How much charge puts OH⁸⁺'s 3dδ level at −32/9?

An electron in ℝ³ has H = −½Δ − λ(8/r_A + 1/r_B) in atomic units, with A and B fixed 1.5 apart. 3dδ is the lowest level with axial angular momentum 2. We enclose the coupling λ at which its energy is −32/9.

Bounds are rounded outwards (lower ones down, upper ones up), and the denominator ⟨P·WP⟩ is rounded down. Gaps come from the printed bounds.

Put ξ = (r_A+r_B)/1.5, η = (r_B−r_A)/1.5 and ψ = (x+iy)²e^(−2ξ)P(ξ,η), with AB along z. Times 2r_Ar_B, the equation becomes LP = λWP, with W = 13.5ξ + 10.5η ≥ 3 and
LP = −(ξ²−1)(P_ξξ − 4P_ξ) − 6ξ(P_ξ − 2P) − (1−η²)(P_ηη − 4P) + 6ηP_η.
L is symmetric for the weight [(ξ²−1)(1−η²)]²e^(−4ξ), under which ξ and η are independent, with ⟨ξ⟩ = 235/124, ⟨ξ²⟩ = 953/248, ⟨η²⟩ = 1/7, ⟨η⁴⟩ = 1/21, ⟨η⁶⟩ = 5/231, ⟨η⁸⟩ = 5/429 and ⟨η¹⁰⟩ = 1/143.

λ is the lowest eigenvalue of this problem, and Temple's bound needs a floor ρ under the second. The values of 1/λ are the eigenvalues of the attraction relative to −½Δ + 32/9. For one charge Z they are (3/8)Z times 1/3 (once), 1/4, 1/5, …, from hydrogen's levels at m = 2. By Weyl's inequality, the sum's second is at most A's second plus B's first. So 1/λ₂ ≤ (3)(1/4) + (3/8)(1/3), and ρ = 8/7 will do. Adding the two top ones already gives λ ≥ 8/9.

L acts as
L(1) = 4 + 12ξ − 4η²,
L(η) = 10η + 12ξη − 4η³,
L(η²) = −2 + 18η² + 12ξη² − 4η⁴,
L(η³) = −6η + 28η³ + 12ξη³ − 4η⁵,
so P = 3 + 5η + 4η² + η³ has LP = 4 + 36ξ + 44η + 60ξη + 60η² + 48ξη² + 8η³ + 12ξη³ − 16η⁴ − 4η⁵ and WP = 40.5ξ + 31.5η + 67.5ξη + 52.5η² + 54ξη² + 42η³ + 13.5ξη³ + 10.5η⁴.
Then ⟨P·LP⟩/⟨P·WP⟩ ≈ 475.400/511.403, the mean, is between 0.9295 and 0.9296, so λ ≤ 0.9296. The residual f = LP − 0.93WP is
4 − 1.665ξ + 14.705η − 2.775ξη + 11.175η² − 2.22ξη² − 31.06η³ − 0.555ξη³ − 25.765η⁴ − 4η⁵.
Averaged over η, f² is about 28.91 − 19.92ξ + 5.316ξ², and its exact coefficients give ⟨f²⟩ ≤ 11.6. The variance is at most ⟨f²/W⟩/⟨P·WP⟩, and W ≥ 3 puts that under 11.6/(3×511.403) ≤ 0.00757. Temple's bound, mean − variance/(ρ − mean), is λ ≥ 0.9295 − 0.00757/(8/7 − 0.9296) ≥ 0.894.

Goerisch's device recovers what W ≥ 3 wastes: for any polynomial w, ⟨f²/W⟩ ≤ 2⟨fw⟩ − ⟨Ww²⟩ + ⟨(f−Ww)²⟩/3. From 3.87 at w = 0, the best w of degrees (0,1) in ξ and η gives 3.54 (λ ≥ 0.8970), (1,2) gives 2.40 (λ ≥ 0.9074), (1,4) gives 0.462 (λ ≥ 0.9252), (2,6) gives 0.415 (λ ≥ 0.9256) and (4,8) gives 0.407 (λ ≥ 0.9257).

At w = 0, dropping any term but the 3 from 3 + 5η + 4η² + η³ leaves only λ ≤ 1.02 without 5η, [0.324, 0.950] without 4η² and [0.849, 0.932] without η³.

Lehmann's method maximizes Temple's bound over all P of given degrees in ξ and η, still with ρ = 8/7. The small w has the same degrees as P, and the large w, which the gap refers to, one more in ξ and two more in η. Each row raises whichever degree turns out to help more.
degrees | λ ≥ (small w) | λ ≥ (large w) | λ ≤ | gap/λ | time
(0,0) | none | 0.742 | 1.023 | 30% | 1 ms
(0,1) | 0.763 | 0.905 | 0.947 | 4.5% | 2 ms
(0,2) | 0.8998 | 0.9227 | 0.9304 | 0.83% | 3 ms
(0,3) | 0.9209 | 0.9267 | 0.9283 | 0.17% | 4 ms
(0,4) | 0.92439 | 0.92747 | 0.92815 | 0.073% | 6 ms
(1,4) | 0.927543 | 0.927837 | 0.927935 | 0.011% | 20 ms
(1,5) | 0.927733 | 0.927885 | 0.927929 | 0.0047% | 20 ms
(2,5) | 0.9278944 | 0.9279162 | 0.9279229 | 0.00072% | 60 ms
(3,5) | 0.9279100 | 0.9279195 | 0.9279226 | 0.00033% | 0.1 s

By scaling, charges 8 and 1 at the distance 1.5λ have the energy (−32/9)/λ². By the virial theorem, distance times energy falls as they part, so OH⁸⁺ at 1.5 has 3dδ below (−32/9)/0.927923 ≤ −3.831.